Moment hierarchy for the spin-1/2 Heisenberg model on the sodalite net

Spins 1/2 sit on the infinite sodalite net (the edges of packed truncated octahedra). Its 3D cell has six sites (A1 to A6), and A5(0,0,−1) is A5 shifted by (0,0,−1) cells. Each cell's twelve bonds are equivalent, with J = 1: A1–A2, A1–A3, A1–A4, A1–A5(0,0,−1), A2–A3(−1,0,0), A2–A5, A2–A6, A3–A4(0,−1,0), A3–A6(0,−1,−1), A4–A5(1,1,0), A4–A6, A5–A6(0,−1,0).
H = Σ J Sᵢ·Sⱼ counts each bond once, with ħ = 1. Bound the ground-state energy per site, e.

Bounds and proved ranges are rounded outwards (lower ends down, upper ends up), and a tiny safety margin can shift even round values. Gaps and percentages come from the printed numbers.

Let c be the mean of ⟨S·S⟩ over the bonds. Then e = 2c. Squares give a first bound. Their four-spin terms cancel by S×S = iS, and an unbonded pair is given its extreme S·S.
Let S be A1's spin, and L the sum over A2, A3, A4, A5(0,0,−1). For U = −3S − 0.5 L + iS×L and V = 1.5 + S·L,
  0 ≤ U†·U + V² = 9 + 10S·L + L².
On average S·L = 4c and L² ≤ 6, so 40c ≥ −15.
Multiplying by 0.05 gives e ≥ −0.7500.

Any state bounds e from above. These repeat a unit along the given cell vectors, perhaps with commuting or disjoint gates on top, so that interval arithmetic can evaluate them on the infinite lattice.
optimized unit | repeated by | e ≤
twelve unentangled spins | (1,1,0) (1,0,1) (0,1,1) | −0.5 + 10⁻⁶
twelve spins with 24 commuting gates exp(−iθSᶻSᶻ), one a bond, in local axes | (1,1,0) (1,0,1) (0,1,1) | −0.6394
one 12-site cluster | (1,1,0) (1,0,1) (0,1,1) | −0.6021
one 12-site cluster joined by three 4-site gates | (1,1,0) (1,0,1) (0,1,1) | −0.6549

The matrix ⟨P†Q⟩ over any list of operators is positive semidefinite in every state. A ground state averaged over symmetries keeps its energy, so entries can be equated under translations and 48 point operations, and many vanish or coincide by spin symmetries and time reversal. Optimizing over the remaining entries, or moments, is a semidefinite program, whose dual certificate is verified in interval arithmetic. The list is centred on A1, with 1 included, and reach is the sum of an operator's sites' distances from the centre, in bonds. For example, with A1, A2, A3 as sites 0 to 2, the matrix's real part, summed over components, includes
P \ Q | S₀ | S₁ | S₂ | iS₀×S₁ | iS₀×S₂
S₀ | 3/4 | c | c | −c | −c
S₁ | c | 3/4 | ⟨S₁·S₂⟩ | c | 0
S₂ | c | ⟨S₁·S₂⟩ | 3/4 | 0 | c
iS₀×S₁ | −c | c | 0 | 3/8 − (1/2)c | (1/2)⟨S₁·S₂⟩
iS₀×S₂ | −c | 0 | c | (1/2)⟨S₁·S₂⟩ | 3/8 − (1/2)c

rung | operators added (how many) | moments | e ≥ | relative gap to −0.6549 | seconds
1 | Sᵢ to reach 1 (5) | 3 | −1.5001 | 129% | <0.1
2 | Sᵢ to reach 5 (121) | 86 | −1.5001 | 129% | 0.1
3 | Sᵢ·Sⱼ on bonds to reach 7 (96) | 187 | −1.0001 | 53% | 0.2
4 | Sᵢ×Sⱼ on bonds to reach 5 (44) | 272 | −0.7007 | 7.0% | 0.4
5 | rank-2 SᵢSⱼ on bonds to reach 5 (44) | 272 | −0.7007 | 7.0% | 0.5
6 | products of spins two steps apart to reach 4 (180) | 918 | −0.6909 | 5.5% | 2
7 | three-spin products to reach 3 (72) | 1268 | −0.6844 | 4.5% | 3
8 | Sᵢ to reach 6 (195); Sᵢ·Sⱼ on bonds to reach 11 (304); Sᵢ×Sⱼ on bonds to reach 7 (96); rank-2 SᵢSⱼ on bonds to reach 9 (180); products of spins two steps apart to reach 6 (456); three-spin products to reach 4 (80) | 3867 | −0.6793 | 3.7% | 63
Rank 2 is the symmetric traceless part of the tensor product, and pairs two steps apart get all three products. Three-spin products live on connected triples, as Sᵢ(Sⱼ·Sₖ) and Sᵢ·(Sⱼ×Sₖ). The levels of a four-arm star require 4c ≥ −1.5, but rungs 1, 2 and 3 have −3.000, −3.000 and −2.000. Rung 4 has −1.401.

Starting from rung 7's −0.6844, each group of operators is either dropped or extended by one shell, and the extensions' gains were used to choose rung 8:
operators | e ≥ if dropped | next reach (how many) | moments | e ≥ if extended
Sᵢ | −0.6929 | 6 (195) | 1541 | −0.6838
Sᵢ·Sⱼ on bonds | −0.6845 | 9 (180) | 1469 | −0.6844
Sᵢ×Sⱼ on bonds | −0.6921 | 7 (96) | 1539 | −0.6820
rank-2 SᵢSⱼ on bonds | −0.6844 | 7 (96) | 1539 | −0.6844
products of spins two steps apart | −0.6891 | 6 (456) | 2172 | −0.6809
three-spin products | −0.6909 | 4 (80) | 1319 | −0.6843
Dropping Sᵢ costs most, 0.0085 or 29% of that rung's gap. Of the extensions that were run, that of products of spins two steps apart gains most, 0.0035 or 12% of that rung's gap. Adding Sᵢ·Sⱼ on bonds gained 0.5 at first, but only 0.0001 of that is lost by dropping them now.

Rung 8 raises the −0.7500 worked out above to −0.6793, with a separate certificate that isn't printed. So −0.6793 ≤ e ≤ −0.6549, which is 0.1549 to 0.1793 below the unentangled state's −0.5. Quantum Monte Carlo on 1296 sites at temperature 1/40 gives an uncertified −0.6604 ± 0.0001, 77% of the way from the lower bound to the upper. Minimizing and maximizing a mean under rung 7 and e ≤ −0.6549 bounds it too.
symmetry-averaged mean | rung 8, uncertified | proved range
S·S on A1–A6 (2 steps) | 0.207 | 0.141 to 0.242
S·S on A1–A5 (2 steps) | 0.185 | 0.113 to 0.232
S·S on A1–A6(1,0,0) (3 steps) | −0.178 | −0.281 to −0.044
S·S on A1–A5(1,0,0) (3 steps) | −0.176 | −0.258 to −0.054
S·S on A1–A2(0,1,0) (4 steps) | 0.168 | 0.024 to 0.244

At other values of the spin S, rung 7 and a state with commuting gates, its repeating unit and angles chosen afresh for each row, give these bounds, beside the rung's uncertified means, all divided by S²:
S | e/S² ≥ | e/S² ≤ | relative gap | c | S·S on A1–A6
1 | −2.3428 | −2.2649 | 3.4% | −1.17 | 0.91
3/2 | −2.2213 | −2.1734 | 2.2% | −1.11 | 0.94
2 | −2.1632 | −2.1288 | 1.6% | −1.08 | 0.95
5/2 | −2.1292 | −2.1024 | 1.3% | −1.06 | 0.96
3 | −2.1069 | −2.0850 | 1.1% | −1.05 | 0.97